Ground-state bootstrap of a circuit of four Josephson junctions on three islands

Superconducting islands 1, 2 and 3 and the ground, 0, are joined by the junctions 1–0 (area 0.5), 1–3 (flux phase π), 2–3 (area 0.5) and 3–0 (area 0.5). A junction of the default area, 1, has capacitance C and Josephson energy 4, in units of e²/2C. A further capacitance 0.5C joins each of 1–0, 2–0 and 3–0. H = 4nᵀc⁻¹n + V, where c is the capacitance matrix in units of C, nⱼ = −i ∂/∂φⱼ counts Cooper pairs, with no cut-off, and
  V = −2 cos φ₁ − 2 cos φ₃ + 4 cos(φ₁ − φ₃) − 2 cos(φ₂ − φ₃).
Bound the ground energy E₀ on both sides.

Bounds, including derived ones, are rounded outwards (lower ones down, upper ones up). Gaps and growth factors come from the printed numbers.

Here c = [2, 0, −1; 0, 1, −0.5; −1, −0.5, 2.5], so the charging energy is (18n₁² + 8n₁n₂ + 16n₁n₃ + 32n₂² + 16n₂n₃ + 16n₃²)/7. The ground state is invariant under (φ₁, φ₂, φ₃) → (−φ₁, −φ₂, −φ₃). For an angle θ, write i[H, θ] = 2κm with [θ, m] = i, and V′ = i[m, V]. The stationarity of m sin tθ is the recursion 2κt⟨m cos tθ m⟩ = ⟨V′ sin tθ⟩ − ½κt³⟨cos tθ⟩. For instance, at t = 1:
  θ = φ₁: κ = 18/7, m = (9n₁ + 2n₂ + 4n₃)/9, V′ = (18 sin φ₁ + 8 sin φ₃ − 20 sin(φ₁ − φ₃) − 4 sin(φ₂ − φ₃))/9
    ⟨m cos θ m⟩ = (63 − 81⟨cos φ₁⟩ − 70⟨cos φ₃⟩ − 63⟨cos 2φ₁⟩ − 28⟨cos(φ₁ + φ₃)⟩ + 28⟨cos(φ₁ − φ₃)⟩ + 70⟨cos(2φ₁ − φ₃)⟩ + 14⟨cos(φ₁ + φ₂ − φ₃)⟩ − 14⟨cos(φ₁ − φ₂ + φ₃)⟩)/324
  θ = φ₁ − φ₃: κ = 18/7, m = (5n₁ − 2n₂ − 4n₃)/9, V′ = (10 sin φ₁ − 8 sin φ₃ − 36 sin(φ₁ − φ₃) + 4 sin(φ₂ − φ₃))/9
    ⟨m cos θ m⟩ = (−126 + 28⟨cos φ₁⟩ + 35⟨cos φ₃⟩ − 81⟨cos(φ₁ − φ₃)⟩ + 14⟨cos(φ₁ − φ₂)⟩ − 35⟨cos(2φ₁ − φ₃)⟩ − 28⟨cos(φ₁ − 2φ₃)⟩ + 126⟨cos(2φ₁ − 2φ₃)⟩ − 14⟨cos(φ₁ + φ₂ − 2φ₃)⟩)/324

For a real periodic F, H is the local energy ε = (H exp F)/exp F plus a positive form in the operators ∂ⱼ − ∂ⱼF. Take
  F = 0.3 cos φ₁ + 0.36 cos φ₃ − 0.71 cos(φ₁ − φ₃) + 0.31 cos(φ₂ − φ₃)
  ∂₁F = −0.3 sin φ₁ + 0.71 sin(φ₁ − φ₃)
  ∂₂F = −0.31 sin(φ₂ − φ₃)
  ∂₃F = −0.36 sin φ₃ − 0.71 sin(φ₁ − φ₃) + 0.31 sin(φ₂ − φ₃)
  ε = (−79213 − 65552 cos φ₁ − 8928 cos φ₂ − 61100 cos φ₃ + 8100 cos 2φ₁ + 8640 cos(φ₁ + φ₃) + 143560 cos(φ₁ − φ₃) + 8804 cos(φ₁ − φ₂) − 40800 cos(φ₂ − φ₃) + 10368 cos 2φ₃ − 21300 cos(2φ₁ − φ₃) − 3720 cos(φ₁ + φ₂ − φ₃) − 20448 cos(φ₁ − 2φ₃) + 3720 cos(φ₁ − φ₂ + φ₃) + 8928 cos(φ₂ − 2φ₃) + 45369 cos(2φ₁ − 2φ₃) − 8804 cos(φ₁ + φ₂ − 2φ₃) + 15376 cos(2φ₂ − 2φ₃))/70000
A sum of squares proves ε ≥ −3.29, so E₀ ≥ −3.29.

At level L, an operator O combines products of up to L of V's exponentials, and of up to L − 1 with one nⱼ. Every state has ⟨O†O⟩ ≥ 0, and the ground state is stationary and has ⟨O†[H, O]⟩ ≥ 0 too. The least and greatest ⟨H⟩ that they allow bound E₀, by exactly checked semidefinite duals. The gap is from the lower bound to the best trial energy, relative to the energy gained from V, −E₀ ≈ 2.57.

L | operators | lower, from ⟨O†O⟩ alone | lower | upper | gap | seconds
1 | 12 | −3.22 | −2.87 | none | 0.12 | 0.06
2 | 62 | −2.607 | −2.5695 | −0.63 | 0.0013 | 4

Trial states give E₀ ≤ −1.05 (a product state) and E₀ ≤ −2.5661 (all |nⱼ| ≤ 9). The bootstrap's upper bound can't pass about −1.79, the ground energy with n shifted by (0.5, 0.5, 0.5), whose commutators are the same. With constraints left out at level 2:

restriction | lower | distance from the best trial energy grows by
no exponential multiplies an nⱼ | −2.631 | ×19
no product of two exponentials | −2.626 | ×18
no new operator uses φ₁ | −2.583 | ×5.0
no new operator uses φ₁ − φ₃ | −2.639 | ×21
no new operator uses φ₃ | −2.584 | ×5.3

The constraints bound other means too. The last two columns are uncertified.

mean of | certified at level 2, with ⟨H⟩ ≤ the trial energy | an optimum of ⟨O†O⟩ ≥ 0 at level 1 | product state
cos φ₁ | [0.076, 0.113] | 0.17 | 0.12
cos(φ₁ − φ₃) | [−0.657, −0.626] | −0.63 | −0.29
cos(φ₂ − φ₃) | [0.369, 0.402] | 0.50 | 0.20
cos φ₃ | [0.130, 0.171] | 0.23 | 0.38
n₁² | [0.308, 0.341] | 0.26 | 0.21
n₁n₂ | [−0.0084, −0.0041] | −0.0073 | 0 within 10⁻⁴
n₃² | [0.386, 0.420] | 0.32 | 0.33

O = 0.8 sin φ₁ − sin φ₃ + 0.5 sin(φ₁ − φ₃) has zero mean, ⟨O[H, O]⟩ ≤ 2.864 and ⟨O²⟩ ≥ 1.708, so E₁ − E₀ ≤ 1.677 (diagonalization gives 1.480). With a flux phase of 0 on junction 1–3 instead, level 2 and a trial state put E₀ in [−4.354, −4.342], lower by at least 1.77. The harmonic approximation min V + ½Σω, with min V ≈ −6.5 and ω ≈ 1.76, 4.00, 4.69, gives −1.275, which is provably too high.